Raising a lower bound with T1 and T2 operators, a few at a time: one N=N bond and one lone pair of diazirine with its N2–N3 bond stretched to 1.80 Å

Diazirine (CH₂N₂, SMILES C1N=N1, with its heavy atoms numbered from the left), with its N2–N3 bond stretched from 1.22 to 1.80 Å. We keep 6 electrons in 5 atom-centred combinations of RHF/cc-pVDZ orbitals, and freeze the other 16. They are 1 = p(N2→N3), 2 = p(N3→N2), 3 = sp(N3), 4 = px(N2), 5 = px(N3).

Let a_p and b_p remove an up and a down electron from orbital p, and E_pq = a_p†a_q + b_p†b_q. Then H = Σ h_pq E_pq + ½ Σ (pq|rs) (E_pq E_rs − δ_qr E_ps) is defined by these rounded integrals, with h_pq = h_qp and (pq|rs) = (qp|rs) = (rs|pq). Any others are set to zero. That can drop small repulsion integrals, apart from their mean field, which we add to h. With that and the rounding, this H is only a model of the active space. Energies are in millihartree.
h11 = −2500, h22 = −3121, h33 = −3228, h44 = −2223, h55 = −2883, h12 = −205, h13 = −60, h23 = −198, h45 = 20
(11|11) = 752, (11|22) = 381, (11|33) = 292, (11|44) = 633, (11|55) = 319, (22|22) = 752, (22|33) = 649, (22|44) = 319, (22|55) = 633, (33|33) = 770, (33|44) = 256, (33|55) = 639, (44|44) = 671, (44|55) = 284, (55|55) = 671
(12|12) = 12, (13|13) = 3, (14|14) = 41, (15|15) = 2, (23|23) = 96, (24|24) = 2, (25|25) = 41, (35|35) = 105, (45|45) = 5
(11|12) = −3, (11|13) = −21, (11|23) = 42, (11|45) = −14, (22|12) = −3, (22|13) = 7, (22|23) = 50, (22|45) = −14, (33|12) = −19, (33|13) = 18, (33|23) = −7, (33|45) = −22, (44|12) = −8, (44|13) = −19, (44|23) = 30, (44|45) = −18, (55|12) = −8, (55|13) = 8, (55|23) = 16, (55|45) = −18
(12|23) = 9, (12|45) = 5, (13|23) = −10, (14|15) = 2, (14|25) = 7, (14|34) = −2, (14|35) = 6, (15|24) = 2, (15|35) = 2, (23|45) = 3, (24|25) = 2, (24|35) = 4, (25|35) = 22, (34|35) = −7

E₀ is the lowest energy of this finite-basis H for 6 electrons with total spin 0. ⟨H⟩ is linear in the moments γ_pq = ⟨E_pq⟩ and Γ(pq|rs) = ⟨E_pq E_rs⟩ − δ_qr γ_ps, the spin-free one- and two-electron reduced density matrices (RDMs). As H is real, we can take the state to be real, with γ_pq = γ_qp and Γ(pq|rs) = Γ(rs|pq) = Γ(qp|sr). Minimizing ⟨H⟩ over all values of the moments that meet a chosen set of necessary conditions is a semidefinite program, and gives a lower bound (the variational 2-RDM method, or bootstrap).

Our operators are the excitations E_pq, the triplet excitations M_pq = √6 b_p†a_q, the singlet pairs S_pq = b_q a_p + b_p a_q, the triplet pairs T_pq = √6 a_q a_p, the hole pairs S† and T†, and c_p = √2 a_p and c†. The square roots only clear fractions. Averaging a state over all directions of its spin leaves γ and Γ unchanged, so we always do so, for trial states too. Then γ and Γ determine the averages of our operators' products, through ⟨a_p†a_q⟩ = γ_pq/2, ⟨a_p†b_r†b_s a_q⟩ = [2Γ(pq|rs) + Γ(ps|rq)]/6 and ⟨a_p†a_r†a_s a_q⟩ = [Γ(pq|rs) − Γ(ps|rq)]/6, and the same with a and b exchanged.

The N-representability conditions that we impose are:
- Sum rules, two for the number of electrons and one for the total spin: Σ γ_pp = 6, Σ_r Γ(pq|rr) = 5γ_pq and Σ_r Γ(pr|rq) = −γ_pq.
- The square O†O has ⟨O†O⟩ ≥ 0 for every real combination O of the operators in a chosen basis, so that their moment matrix ⟨A†B⟩ is positive semidefinite. It has a block for each type of operator, and the constant 1 counts as type E. Complete blocks give the P (S, T), Q (S†, T†) and G (E, M) conditions.

For a cubic operator O, the three-body terms cancel in the anticommutator {O†, O} = O†O + OO†, which we take as its square. So ⟨{O†, O}⟩ ≥ 0 is one more condition on the same moments (Erdahl). Cubic operators in the basis get blocks of their own, with entries ⟨{A†, B}⟩. The blocks Ec and Ma hold the products E_pq c_r (spin 1/2) and M_pq a_r (spin 3/2), and if complete they give the T2 condition. Sc and Ta hold S_pq c_r (spin 1/2) and T_pq a_r (spin 3/2), and give T1. Not all are independent, as S_pq c_r + S_qr c_p + S_rp c_q = 0. As in the T2′ condition, block Ec can also take linear operators L′ and L″, through ⟨(O + L′)†(O + L′) + (O + L″)(O + L″)†⟩ ≥ 0. We still write this as ⟨{O†, O}⟩, counting L′ and L″ among O's terms and marking them, as in c1′ and c1″.

This H is small enough to diagonalize, so we do that first. To make a trial state, we take the main kets of the exact lowest state, and optimize and round their amplitudes. This trial state, which we don't normalize, gives an upper bound. In its kets, pq creates the singlet pair a_p†b_q† + a_q†b_p†, and pp creates a_p†b_p†.
ψ = 200|12 33 45⟩ + 130|11 33 45⟩ + 127|22 33 45⟩ + 90|11 33 55⟩ + 90|22 33 44⟩ + 67|12 33 44⟩ + 66|12 33 55⟩ + 29|14 25 33⟩ + 27|11 33 44⟩ + 26|22 33 55⟩ − 13|11 22 45⟩ − 12|22 44 55⟩ − 11|11 22 33⟩ − 11|13 22 45⟩ − 9|11 22 55⟩ − 8|12 44 55⟩ − 8|13 22 55⟩ + 7|11 23 55⟩ − 4|11 23 44⟩ − 3|11 23 45⟩ − 3|11 44 55⟩ + 3|13 22 44⟩
Its energy is U ≈ −10810.362, and its correlation energy, counted from the determinant of its most occupied natural orbitals, is 165. The orbitals hold 1.01, 1.00, 1.99, 1.00 and 1.00 electrons. By the gap we mean U minus the lower bound, and by a gain or loss a rise or fall of the lower bound. We also use E₀ to judge our progress and decide when to stop.

We start with every linear and quadratic operator in the basis. The bound is then −10819.20.

At each step we look for single operators or small groups that would rule out the current minimizer, and shortlist them, mainly by cheap estimates that use ψ. We try each candidate by solving again, and keep the one that raises the bound most per operator. Those that we show or work through are picked afterwards: the winner, and a sample that favours large gains and violations. Choices are made before rounding, and ties or very near ties are broken arbitrarily. Gains, losses and computed bounds follow from the rounded gaps, so a very small gain or loss shows as zero. Moments, matrix entries, weights and other diagnostics are each rounded from unrounded values, so they can disagree in the last digits, or show as zero when small. Numbers are computed in floating point unless they are called proved. Proved bounds are rounded outwards, and the windows between them come from the printed numbers, as do percentages. By the minimizer we mean the optimal moments, taken near their analytic centre if they aren't unique.

The dual solution is a certificate: it writes ⟨H⟩ as the bound plus nonnegative terms, such as weighted squares. A term's slack is its value in ψ, so the slacks add up to the gap and show where the bound, or ψ, falls short. In a tight certificate, an operator's square can therefore have a large weight only if the operator nearly annihilates ψ. A certificate's split into squares isn't unique, so squares that we quote in different places can come from different splits. If a square averages to −v at the minimizer, forcing it up to zero should raise the bound by about kv²/2, where k is its stiffness. A new operator often gains more than that, since it allows other squares too. One extra solve gives the stiffness of every square: 1/k = gᵀ(∇²Φ)⁻¹g, where g is the gradient of that average with respect to the independent moments, and Φ = −μ Σ log det is the interior-point solver's barrier, summed over the blocks and scalar inequalities, at the central path's point with μ = gap/200.

Step 1. The gap is 8.84. We try 22 candidates, and show 10.
Slack in each block or other part of the certificate, leaving out any that rounds to zero: E 6.2, M 0.6, S 0.2, S† 1.1, T† 0.7.
(a) The minimizer has Γ(14|52) = −0.375 (−0.352 in ψ; coefficient 14 in ⟨H⟩, counting every term with this moment). For A = S25c4 and B = S55c1,
⟨{A†, A}⟩ = 4 − 2γ22 − 2γ44 − 2γ55 + Γ(22|44) + 2Γ(22|55) + 2Γ(25|52) + Γ(44|55) = 0.623
⟨{A†, B}⟩ = 2Γ(14|52) = −0.750, ⟨{B†, B}⟩ = 8 − 4γ11 − 8γ55 + 4Γ(11|55) + 4Γ(55|55) = 0.865
So O = A + 0.9B has ⟨{O†, O}⟩ = −0.026, against 0.021 in ψ.
Adding S25c4 and S55c1 would give the enlarged matrix the lowest eigenvalue −0.016, whose eigenvector's square has stiffness 1500, which suggests a gain of 0.19. They gain 0.25, though neither helps alone.
(b) The minimizer has Γ(12|54) = 0.87 (0.83 in ψ; coefficient 10 in ⟨H⟩) and Γ(12|45) = 0.37 (0.44 in ψ; coefficient 10 in ⟨H⟩). For A = S44c2, B = S45c1 and C = S55c2,
⟨{A†, A}⟩ = 8 − 4γ22 − 8γ44 + 4Γ(22|44) + 4Γ(44|44) = 0.85
⟨{A†, B}⟩ = 2Γ(12|54) = 1.75, ⟨{B†, B}⟩ = 4 − 2γ11 − 2γ44 − 2γ55 + Γ(11|44) + Γ(11|55) + 2Γ(44|55) + 2Γ(45|54) = 3.41
⟨{A†, C}⟩ = 4Γ(45|45) = 0.46, ⟨{B†, C}⟩ = 2Γ(12|45) = 0.74, ⟨{C†, C}⟩ = 8 − 4γ22 − 8γ55 + 4Γ(22|55) + 4Γ(55|55) = 0.31
So O = A − 0.4B − 0.4C has ⟨{O†, O}⟩ = −0.086, against 0.025 in ψ.
Adding S44c2, S45c1 and S55c2 would give eigenvalue −0.063 and stiffness 690, so we expect 1.4. They gain 1.06, though none of them helps alone.
(c) The minimizer has Γ(12|54) = 0.87 (0.83 in ψ; coefficient 10 in ⟨H⟩) and Γ(15|42) = −0.19 (−0.24 in ψ; coefficient 4 in ⟨H⟩). For A = S44c2, B = S15c4 and C = S55c2,
⟨{A†, A}⟩ = 8 − 4γ22 − 8γ44 + 4Γ(22|44) + 4Γ(44|44) = 0.85
⟨{A†, B}⟩ = −2Γ(12|54) − 2Γ(14|52) = −1.00, ⟨{B†, B}⟩ = 4 − 2γ11 − 2γ44 − 2γ55 + Γ(11|44) + 2Γ(11|55) + 2Γ(15|51) + Γ(44|55) = 1.12
⟨{A†, C}⟩ = 4Γ(45|45) = 0.46, ⟨{B†, C}⟩ = 2Γ(15|42) = −0.38, ⟨{C†, C}⟩ = 8 − 4γ22 − 8γ55 + 4Γ(22|55) + 4Γ(55|55) = 0.31
So O = A + 0.7B − 0.5C has ⟨{O†, O}⟩ = −0.12, against 0.026 in ψ.
Adding S15c4, S44c2 and S55c2 would give eigenvalue −0.066 and stiffness 760, so we expect 1.7. They gain 1.38, though none of them helps alone.
Gains from other candidates: M11a4, M22a4 and M54a5 → 0.53; M12a5, M22a4 and M54a5 → 0.77; M41a4 and M52a4 → 0.84; M41a5 and M42a4 → 0.72; M41a5, M51a4 and M52a5 → 1.29; M51a5 and M52a4 → 1.11; S44c2 and S45c1 → 0.71.
We keep M51a5 and M52a4. To see why M52a4 and M51a5 go together, note that M52a4|22 33 44⟩ = M51a5|12 33 45⟩. These kets have amplitudes 90 and 200 in ψ, so they cancel in M52a4 − 0.45 M51a5. Its square averages to 0.014 in ψ, against 0.62 for M52a4 alone. The new certificate has M51a5 in the square of M52a4 − 0.55 M51a5, with weight 34.

Step 2. The gap is 7.73. We try 26 candidates, and show 8.
Terms with most slack, taking at most one from each block: the square of E11 + 0.89 E44 + 0.4 E21 − 1.51 + … with weight 258 has 2.0; the square of T12† + 0.49 T45† + 0.18 T23† + 0.13 T13† with weight 31 has 0.6; the square of S25† + 0.96 S14† + 0.68 S15† + 0.62 S24† + … with weight 15 has 0.5.
The off-diagonal moments that lower the minimizer's energy most, relative to ψ, are Γ(23|23) = −0.047 (−0.034 in ψ; coefficient 96 in ⟨H⟩), γ23 = 0.0366 (0.0343 in ψ; coefficient −396 in ⟨H⟩) and Γ(35|35) = −0.025 (−0.018 in ψ; coefficient 105 in ⟨H⟩).
The minimizer has Γ(12|45) = 0.38 (0.44 in ψ; coefficient 10 in ⟨H⟩) and Γ(12|54) = 0.866 (0.832 in ψ; coefficient 10 in ⟨H⟩). For A = M52a4, B = M51a5 and C = M42a5,
⟨{A†, A}⟩ = 3γ55 + Γ(22|44) − 2Γ(22|55) − Γ(24|42) − Γ(25|52) − 2Γ(44|55) − Γ(45|54) = 0.669
⟨{A†, B}⟩ = Γ(12|54) − Γ(14|52) = 1.226, ⟨{B†, B}⟩ = 3γ55 − Γ(11|55) − 2Γ(15|51) − 3Γ(55|55) = 2.248
⟨{A†, C}⟩ = −3Γ(45|45) = −0.335, ⟨{B†, C}⟩ = −2Γ(12|45) − Γ(15|42) = −0.561, ⟨{C†, C}⟩ = 3γ44 − 2Γ(22|44) + Γ(22|55) − Γ(24|42) − Γ(25|52) − 2Γ(44|55) − Γ(45|54) = 0.23
So O = A − 0.47B + 0.3C has ⟨{O†, O}⟩ = −0.0090, against 0.014 in ψ.
Adding M42a5 would give eigenvalue −0.0072 and stiffness 1700, so we expect 0.04. It gains 0.15.
Other candidates:
add | lowest eigenvector of the enlarged matrix | eigenvalue −v | eigenvector's square in ψ | k | kv²/2 | gain
E15c5, E24c5, E25c4 | 0.8 E25c4 − 0.5 E24c5 + 0.5 E15c5 | −0.032 | 0.0075 | 1500 | 0.77 | 0.71
M14a5 | 0.9 M14a5 − 0.3 M52a4 + 0.1 M51a5 | −0.0020 | 0.0081 | 1000 | <0.01 | 0.00
M21a2 | M21a2 − 0.2 M51a5 + 0.2 M52a4 | −0.014 | 0.017 | 1400 | 0.14 | 0.17
M21a2, M41a4, M42a5 | 0.7 M21a2 − 0.4 M42a5 − 0.4 M51a5 − 0.3 M52a4 + … | −0.052 | 0.0042 | 1300 | 1.8 | 1.18
M21a2, M42a5 | 0.9 M21a2 − 0.4 M42a5 − 0.2 M52a4 − 0.08 M51a5 | −0.040 | 0.0041 | 2000 | 1.6 | 1.15
M41a4 | 0.8 M51a5 + 0.6 M41a4 − 0.2 M52a4 | −0.0055 | 0.0061 | 4700 | 0.07 | 0.09
M41a4, M42a5 | 0.6 M41a4 + 0.6 M52a4 + 0.4 M51a5 + 0.4 M42a5 | −0.025 | 0.0056 | 1700 | 0.53 | 1.06
We keep M21a2 and M42a5.

Step 3. The gap is 6.58. We try 26 candidates, and show 7.
The minimizer has Γ(12|54) = 0.88 (0.83 in ψ; coefficient 10 in ⟨H⟩) and Γ(14|52) = −0.375 (−0.352 in ψ; coefficient 14 in ⟨H⟩). For A = M52a4, B = M51a5, C = M31a2 and D = M42a5,
⟨{A†, A}⟩ = 3γ55 + Γ(22|44) − 2Γ(22|55) − Γ(24|42) − Γ(25|52) − 2Γ(44|55) − Γ(45|54) = 0.6996
⟨{A†, B}⟩ = Γ(12|54) − Γ(14|52) = 1.2530, ⟨{B†, B}⟩ = 3γ55 − Γ(11|55) − 2Γ(15|51) − 3Γ(55|55) = 2.251
⟨{A†, C}⟩ = Γ(13|54) + 2Γ(14|53) = −0.0080, ⟨{B†, C}⟩ = −Γ(23|55) − 2Γ(25|53) = 0.0003, ⟨{C†, C}⟩ = 3γ33 + Γ(11|22) − 2Γ(11|33) − Γ(12|21) − Γ(13|31) − 2Γ(22|33) − Γ(23|32) = 0.022
⟨{A†, D}⟩ = −3Γ(45|45) = −0.3315, ⟨{B†, D}⟩ = −2Γ(12|45) − Γ(15|42) = −0.571, ⟨{C†, D}⟩ = Γ(13|45) + 2Γ(15|43) = −0.013, ⟨{D†, D}⟩ = 3γ44 − 2Γ(22|44) + Γ(22|55) − Γ(24|42) − Γ(25|52) − 2Γ(44|55) − Γ(45|54) = 0.239
So O = A − 0.5B + 0.4C + 0.2D has ⟨{O†, O}⟩ = −0.0046, against 0.013 in ψ.
Adding M31a2 would give eigenvalue −0.0036 and stiffness 2100, so we expect 0.01. It gains 0.03.
Other candidates:
add | eigenvector | −v | in ψ | k | kv²/2 | gain
M14a5 | 0.7 M14a5 + 0.6 M52a4 − 0.3 M51a5 + 0.2 M42a5 + … | −0.0032 | 0.0075 | 620 | <0.01 | 0.01
M24a5 | 0.8 M24a5 + 0.4 M42a5 + 0.4 M52a4 − 0.2 M21a2 + … | −0.045 | 0.0083 | 410 | 0.42 | 0.51
M32a3 | 0.8 M21a2 + 0.4 M32a3 − 0.3 M42a5 − 0.1 M51a5 + … | −0.0026 | 0.0050 | 9600 | 0.03 | 0.06
M41a4 | 0.6 M51a5 + 0.5 M41a4 − 0.5 M21a2 + 0.4 M42a5 + … | −0.0018 | 0.0036 | 7600 | 0.01 | 0.03
M43a4 | 0.8 M52a4 − 0.5 M21a2 − 0.3 M51a5 − 0.03 M43a4 + … | −0.0019 | 0.0066 | 29000 | 0.05 | 0.07
M43a5 | 0.9 M52a4 − 0.4 M51a5 + 0.2 M42a5 − 0.09 M43a5 + … | −0.0037 | 0.0084 | 18000 | 0.12 | 0.13
We keep M24a5, which takes two electrons from px(N2) and px(N3) and puts one into p(N3→N2). The new certificate has M24a5 in the square of M24a5 − 0.39 M21a2 + 0.27 M42a5 + 0.09 M52a4 + …, with weight 19, and its cross terms with M24a5 supply 11 of the coefficient 41 of Γ(25|25) in ⟨H⟩.

Step 4. The gap is 6.07. We try 44 candidates, and show 6.
Gains from some candidates: M11a2, M14a5, M41a5 and M51a4 → 0.54; M11a4 and M54a5 → 0.01; M14a5 → 0.10; M31a2 → 0.05; M43a5 → 0.13; S11c2, S22c1 and S33c1 → 0.07.
A larger group can help where its members can't. So when progress is slow, we may also add many of a block's operators at once, and repeatedly drop those that the certificate needs least. Of the groups along the way that are small enough for one step (never over 14) and keep over 15% of the gain that the pruning starts with, we take the one that gains most per operator. Blocks that are hardly violated or lack fewer than four operators are left out. A dash means that the operators added gain too little to be worth pruning, or that pruning left no such group. In block Ec the pruning starts from only 64 of the missing operators.
block | lowest eigenvalue if complete | missing operators | gain from all | group left by pruning | its gain | per operator
Ec | −0.039 | 135 | 4.92 | E11c4, E12c4, E14c1, E21c4, E22c5, E25c1, E33c5, E44c4, E45c5, E54c4, E54c5, E55c4, E55c5, c5″ | 0.72 | 0.051
Ma | −0.046 | 45 | 2.21 | M11a2, M14a5, M41a5, M43a5, M51a4 | 0.68 | 0.14
Sc | −0.061 | 50 | 1.52 | S11c2, S11c3, S14c2, S14c3, S15c3, S22c1, S24c1, S24c3, S25c3, S33c1, S33c4, S44c2, S44c5 | 0.60 | 0.046
We keep M11a2, M14a5, M41a5, M43a5 and M51a4.

Step 5. The gap is 5.39. We try 28 candidates, and show 6.
Terms with most slack: the square of E11 + 0.83 E44 + 0.44 E21 − 1.43 + … with weight 245 has 1.4; the square of S25† + 0.97 S14† + 0.7 S15† + 0.63 S24† + … with weight 35 has 1.1.
Off the diagonal, the energy is lowered most by Γ(23|23) = −0.048 (−0.034 in ψ; coefficient 96 in ⟨H⟩), γ23 = 0.0376 (0.0343 in ψ; coefficient −396 in ⟨H⟩), Γ(33|45) = 1.327 (1.305 in ψ; coefficient −44 in ⟨H⟩) and Γ(35|35) = −0.025 (−0.018 in ψ; coefficient 105 in ⟨H⟩).
Gains from some candidates: M11a5, M12a4 and M44a5 → 0.00; M12a3, M31a2 and M34a5 → 0.30; M31a2 and M34a5 → 0.18; M32a5 and M33a4 → 0.01; M34a5 → 0.13; M42a4 → 0.03.
We again add many operators at once and prune them. In block Ec the pruning starts from only 64 of the missing operators.
block | lowest eigenvalue if complete | missing operators | gain from all | group left by pruning | its gain | per operator
Ec | −0.030 | 135 | 4.24 | E11c2, E21c1, E33c1, E33c2, E41c5, E44c1, E44c2, E55c1, E55c2, c2″ | 0.63 | 0.063
Ma | −0.022 | 40 | 1.53 | M11a5, M12a3, M12a4, M13a5, M21a3, M21a4, M23a5, M31a2, M31a5, M32a5, M33a5, M34a5, M42a3, M53a4 | 0.59 | 0.042
Sc | −0.027 | 50 | 0.88 | S11c2, S11c3, S12c3, S14c2, S14c3, S15c3, S22c1, S22c3, S24c1, S24c3, S25c3, S33c1, S33c4, S44c5 | 0.26 | 0.019
We keep M34a5, which takes two electrons from px(N2) and px(N3) and puts one into sp(N3).

Step 6. The gap is 5.26. We try 20 candidates, and show 8.
The minimizer has Γ(15|42) = −0.211 (−0.240 in ψ; coefficient 4 in ⟨H⟩) and Γ(24|42) = −0.410 (−0.387 in ψ; coefficient 2 in ⟨H⟩). For A = M21a2, B = M51a5, C = M41a4 and D = M42a5,
⟨{A†, A}⟩ = 3γ22 − Γ(11|22) − 2Γ(12|21) − 3Γ(22|22) = 0.0338
⟨{A†, B}⟩ = −Γ(22|55) − 2Γ(25|52) = 0.2248, ⟨{B†, B}⟩ = 3γ55 − Γ(11|55) − 2Γ(15|51) − 3Γ(55|55) = 2.2663
⟨{A†, C}⟩ = −Γ(22|44) − 2Γ(24|42) = −0.2548, ⟨{B†, C}⟩ = −Γ(44|55) − 2Γ(45|54) = −2.4926, ⟨{C†, C}⟩ = 3γ44 − Γ(11|44) − 2Γ(14|41) − 3Γ(44|44) = 2.7534
⟨{A†, D}⟩ = Γ(12|45) + 2Γ(15|42) = −0.0249, ⟨{B†, D}⟩ = −2Γ(12|45) − Γ(15|42) = −0.5826, ⟨{C†, D}⟩ = Γ(12|45) − Γ(15|42) = 0.6076, ⟨{D†, D}⟩ = 3γ44 − 2Γ(22|44) + Γ(22|55) − Γ(24|42) − Γ(25|52) − 2Γ(44|55) − Γ(45|54) = 0.247
So O = A − B − 0.7C − 0.55D has ⟨{O†, O}⟩ = −0.0042, against 0.014 in ψ.
Adding M41a4 would give eigenvalue −0.0041 and stiffness 2600, so we expect 0.02. It gains 0.03.
Other candidates:
add | eigenvector | −v | in ψ | k | kv²/2 | gain
M11a3, M12a3, M31a2, M32a3, M43a4 | 0.5 M31a2 + 0.4 M11a2 + 0.4 M32a3 + 0.3 M52a4 + … | −0.017 | 0.0088 | 1100 | 0.16 | 0.39
M12a3 | 0.6 M11a2 + 0.6 M21a2 + 0.3 M51a4 − 0.05 M12a3 + … | −0.0022 | 0.0044 | 9000 | 0.02 | 0.06
M21a3 | 0.9 M11a2 + 0.4 M51a4 + 0.3 M41a5 + 0.07 M21a3 + … | −0.0051 | 0.0044 | 2800 | 0.04 | 0.05
M31a2 | 0.5 M11a2 + 0.5 M31a2 + 0.5 M52a4 + 0.3 M34a5 + … | −0.011 | 0.010 | 900 | 0.05 | 0.05
M43a4 | 0.6 M21a2 + 0.5 M52a4 − 0.4 M51a5 + 0.05 M43a4 + … | −0.00060 | 0.0059 | 23000 | <0.01 | 0.01
S14c3, S15c2, S15c3, S24c3, S25c3 | 0.6 S14c3 + 0.6 S25c3 − 0.4 S24c3 − 0.4 S15c3 + … | −0.0024 | 0.022 | 1200 | <0.01 | 0.00
S14c3, S15c3, S24c3, S25c3 | 0.6 S14c3 + 0.6 S25c3 − 0.4 S24c3 − 0.4 S15c3 | −0.0020 | 0.023 | 1200 | <0.01 | 0.00
We keep M11a3, M12a3, M31a2, M32a3 and M43a4. Note that M43a5|12 33 55⟩ = M43a4|12 33 45⟩. These kets have amplitudes 66 and 200 in ψ, so they cancel in M43a5 − 0.33 M43a4. Its square averages to 0.089 in ψ, against 0.46 for M43a5 alone.

Step 7. The gap is 4.87. We try 24 candidates, and show 7.
add | eigenvector | −v | in ψ | k | kv²/2 | gain
M31a3 | 0.6 M31a3 + 0.5 M31a2 − 0.4 M21a2 + 0.2 M42a5 + … | −0.0039 | 0.0052 | 5700 | 0.04 | 0.12
M21a3 | 0.5 M11a2 + 0.5 M32a3 + 0.3 M21a3 + 0.3 M21a2 + … | −0.0058 | 0.0072 | 3700 | 0.06 | 0.12
M22a4, M41a2, M51a2 | 0.9 M51a2 + 0.4 M41a2 − 0.04 M22a4 | −0.0016 | 0.0072 | 3000 | <0.01 | 0.00
M31a5, M32a5, M33a4 | M33a4 − 0.1 M32a5 − 0.06 M31a5 | −0.0028 | 0.0067 | 3500 | 0.01 | 0.02
M41a2, M51a2, M54a5 | 0.9 M51a2 + 0.4 M41a2 + 0.3 M54a5 | −0.0018 | 0.0073 | 4100 | 0.01 | 0.01
M41a4 | 0.6 M21a2 − 0.5 M31a2 + 0.4 M41a4 + 0.3 M51a5 + … | −0.0020 | 0.0039 | 19000 | 0.04 | 0.12
S11c2, S22c1, S33c1 | 0.9 S11c2 + 0.5 S22c1 + 0.08 S33c1 | −0.00051 | 0.012 | 1300 | <0.01 | 0.00
We keep M31a3, which takes two electrons from p(N2→N3) and sp(N3) and puts one into sp(N3). The new certificate has M31a3 in the square of M21a2 − 0.86 M31a3 − 0.55 M31a2 − 0.54 M42a5 + …, with weight 23, and its cross terms with M31a3 supply 79 of the coefficient 96 of Γ(23|32) in ⟨H⟩.

Step 8. The gap is 4.75. We try 25 candidates, and show 7.
Slack by part: E 1.78, M 0.26, S 0.13, S† 1.82, T† 0.10, Ma 0.66.
add | eigenvector | −v | in ψ | k | kv²/2 | gain
M21a3 | 0.5 M32a3 + 0.4 M11a2 − 0.4 M52a4 + 0.2 M21a3 + … | −0.0035 | 0.0058 | 5800 | 0.04 | 0.07
M31a5, M32a5, M33a4 | M33a4 − 0.1 M32a5 − 0.06 M31a5 | −0.0036 | 0.0069 | 3400 | 0.02 | 0.03
M52a5 | 0.5 M11a2 + 0.4 M31a2 − 0.4 M41a5 − 0.2 M52a5 + … | −0.0020 | 0.0066 | 3400 | 0.01 | 0.01
M53a4 | 0.5 M31a2 + 0.5 M32a3 + 0.3 M31a3 + 0.2 M53a4 + … | −0.0025 | 0.0062 | 9300 | 0.03 | 0.06
M53a5 | 0.6 M32a3 + 0.3 M11a2 + 0.3 M12a3 + 0.2 M53a5 + … | −0.0018 | 0.0024 | 17000 | 0.03 | 0.05
S11c2, S33c1, S33c2 | S11c2 + 0.1 S33c1 − 0.09 S33c2 | −0.0023 | 0.010 | 1700 | <0.01 | 0.00
S24c1, S33c4, S44c5 | S44c5 + 0.05 S33c4 − 0.05 S24c1 | −0.0063 | 0.0054 | 1000 | 0.02 | 0.02
We keep M21a3, which takes two electrons from p(N2→N3) and sp(N3) and puts one into p(N3→N2). Note that M21a3|11 33 45⟩ = −M11a3|12 33 45⟩. These kets have amplitudes 130 and 200 in ψ, so they cancel in M21a3 + 0.65 M11a3. Its square averages to 0.11 in ψ, against 1.1 for M21a3 alone. The new certificate has M21a3 in the square of M52a4 − 0.7 M31a3 − 0.59 M11a2 − 0.36 M21a3 − 0.29 M11a3 + …, with weight 12.

Step 9. The gap is 4.68. We try 27 candidates, and show 8.
add | eigenvector | −v | in ψ | k | kv²/2 | gain
M32a5, M33a4 | M33a4 − 0.06 M32a5 | −0.0026 | 0.0059 | 4000 | 0.01 | 0.02
M41a2, M51a2, M54a5 | 0.8 M51a2 + 0.5 M41a2 + 0.2 M54a5 | −0.0028 | 0.0072 | 3600 | 0.01 | 0.02
M42a4 | 0.5 M32a3 + 0.4 M31a2 − 0.4 M41a5 + 0.2 M42a4 + … | −0.0031 | 0.0066 | 2900 | 0.01 | 0.05
M52a5 | 0.5 M41a5 − 0.5 M31a2 − 0.4 M11a2 + 0.2 M52a5 + … | −0.0034 | 0.0068 | 2700 | 0.02 | 0.05
M53a4 | 0.5 M31a2 + 0.3 M53a4 + 0.3 M34a5 − 0.3 M43a5 + … | −0.0038 | 0.0033 | 6900 | 0.05 | 0.08
S24c1, S33c4, S44c5 | S44c5 + 0.05 S33c4 − 0.05 S24c1 | −0.0083 | 0.0053 | 1200 | 0.04 | 0.04
S33c4, S33c5, S44c5 | S44c5 + 0.08 S33c4 − 0.03 S33c5 | −0.0083 | 0.0059 | 1200 | 0.04 | 0.04
S33c4, S44c5 | S44c5 + 0.05 S33c4 | −0.0060 | 0.0070 | 1200 | 0.02 | 0.02
We keep M53a4, which takes two electrons from sp(N3) and px(N2) and puts one into px(N3). Note that M53a4|12 33 44⟩ = −M43a4|12 33 45⟩. These kets have amplitudes 67 and 200 in ψ, so they cancel in M53a4 + 0.34 M43a4. Its square averages to 0.10 in ψ, against 0.47 for M53a4 alone. The new certificate has M53a4 in the square of M24a5 − 0.72 M31a2 − 0.63 M34a5 − 0.4 M53a4 + …, with weight 16.

Step 10. The gap is 4.60. We try 23 candidates, and show 9.
add | eigenvector | −v | in ψ | k | kv²/2 | gain
M21a5, M22a4, M54a5 | M54a5 + 0.2 M22a4 − 0.1 M21a5 | −0.00062 | 0.00036 | 3600 | <0.01 | 0.00
M22a3 | 0.5 M34a5 − 0.4 M31a3 + 0.4 M12a3 + 0.3 M22a3 + … | −0.0021 | 0.0054 | 7100 | 0.02 | 0.04
M23a5, M32a5, M33a4 | M33a4 − 0.07 M32a5 − 0.013 M23a5 | −0.0035 | 0.0059 | 5100 | 0.03 | 0.04
M31a5, M32a5, M33a4 | M33a4 − 0.1 M32a5 − 0.07 M31a5 | −0.0045 | 0.0073 | 4000 | 0.04 | 0.05
M32a5, M33a4 | M33a4 − 0.07 M32a5 | −0.0032 | 0.0060 | 5000 | 0.03 | 0.03
M42a4 | 0.5 M41a5 − 0.5 M31a2 − 0.3 M53a4 − 0.3 M42a4 + … | −0.0069 | 0.0061 | 2900 | 0.07 | 0.13
M52a5 | 0.5 M41a5 − 0.5 M31a2 − 0.3 M53a4 + 0.3 M52a5 + … | −0.0071 | 0.0061 | 3000 | 0.08 | 0.13
S24c1, S33c4, S44c5 | S44c5 − 0.05 S24c1 + 0.05 S33c4 | −0.0071 | 0.0053 | 1300 | 0.03 | 0.03
S33c4, S44c5 | S44c5 + 0.05 S33c4 | −0.0046 | 0.0070 | 1300 | 0.01 | 0.01
We keep M42a4, which takes two electrons from p(N3→N2) and px(N2) and puts one into px(N2). Note that (M41a5)†|22 33 44⟩ = (M42a4)†|12 33 45⟩. These kets have amplitudes 90 and 200 in ψ, so they cancel in the adjoint of M41a5 − 0.45 M42a4. Its square averages to 0.019 in ψ, against 0.62 for M41a5 alone. The new certificate has M42a4 in the square of M32a3 + 0.74 M31a2 − 0.57 M41a5 + 0.52 M52a4 + 0.37 M42a4 + …, with weight 13, and its cross terms with M42a4 supply 15 of the coefficient 40 of γ45 in ⟨H⟩.

With 20 operators added, the bound is −10814.83 and the gap is 4.47. We stop here, after trying two more steps and undoing them, because they gain little per operator. The first one's best candidate, M22a3, would gain only 0.04. Adding many operators at once and pruning them gives no better small group.

To judge what completing one block would gain, we can add up kv²/2 over the negative eigenvectors that it would have at the last minimizer:
block | lowest eigenvalue | Σ kv²/2 | gain
Ec | −0.030 | 5.4 | 3.32
Ma | −0.015 | 0.41 | 0.61
Sc | −0.014 | 0.52 | 0.50
Ta | 0 | 0 | 0.00
Completing every cubic block would leave a gap of 1.140.

To see which of the first 9 choices still matter, we take each out of the final basis in turn:
operators | gain when added | loss if removed now
M51a5, M52a4 | 1.11 | 0.93
M21a2, M42a5 | 1.15 | 0.81
M24a5 | 0.51 | 0.44
M11a2, M14a5, M41a5, M43a5, M51a4 | 0.68 | 1.03
M34a5 | 0.13 | 0.19
M11a3, M12a3, M31a2, M32a3, M43a4 | 0.39 | 0.65
M31a3 | 0.12 | 0.11
M21a3 | 0.07 | 0.14
M53a4 | 0.08 | 0.16

Call an orbital full if it holds over 1.5 electrons in ψ, empty if under 0.5, and otherwise half-full. This is what the bound loses when a whole class of operators is taken out of the basis, leaving aside the constant and any linear operators:
block | takes electrons from | puts them into | operators | loss
Ma | half-full, half-full | half-full | 10 | 3.91
Ma | full, half-full | half-full | 6 | 0.79
Ma | half-full, half-full | full | 2 | 0.50
Ma | full, half-full | full | 2 | 0.30

The sum-of-squares certificate for the conditions that we chose, rounded to rational numbers and verified in exact arithmetic, proves E₀ ≥ −10814.84. These are some of its main squares:
weight | operator | slack
270 | E11 + 0.74 E44 + 0.43 E21 − 1.39 + … | 1.30
32 | M21a2 − 0.53 M31a3 + 0.43 M11a2 + 0.42 M32a3 + … | 0.20
30 | M24a5 + 0.54 M14a5 − 0.28 M34a5 + 0.16 M42a5 + … | 0.05
26 | M32a3 + 0.6 M31a3 + 0.6 M31a2 + 0.46 M11a2 + … | 0.26
23 | M52a4 − 0.51 M31a3 − 0.49 M51a5 − 0.3 M21a3 + … | 0.23
4.4 | M41a5 − 0.56 M31a2 − 0.47 M53a4 + 0.45 M11a2 + … | 0.04

With the trial state, we have proved −10814.84 ≤ E₀ ≤ −10810.36, a window of 4.48, or 2.7% of ψ's correlation energy. Our earlier diagonalization gave E₀ ≈ −10810.53, so the lower bound is off by 4.31 and the upper by 0.17.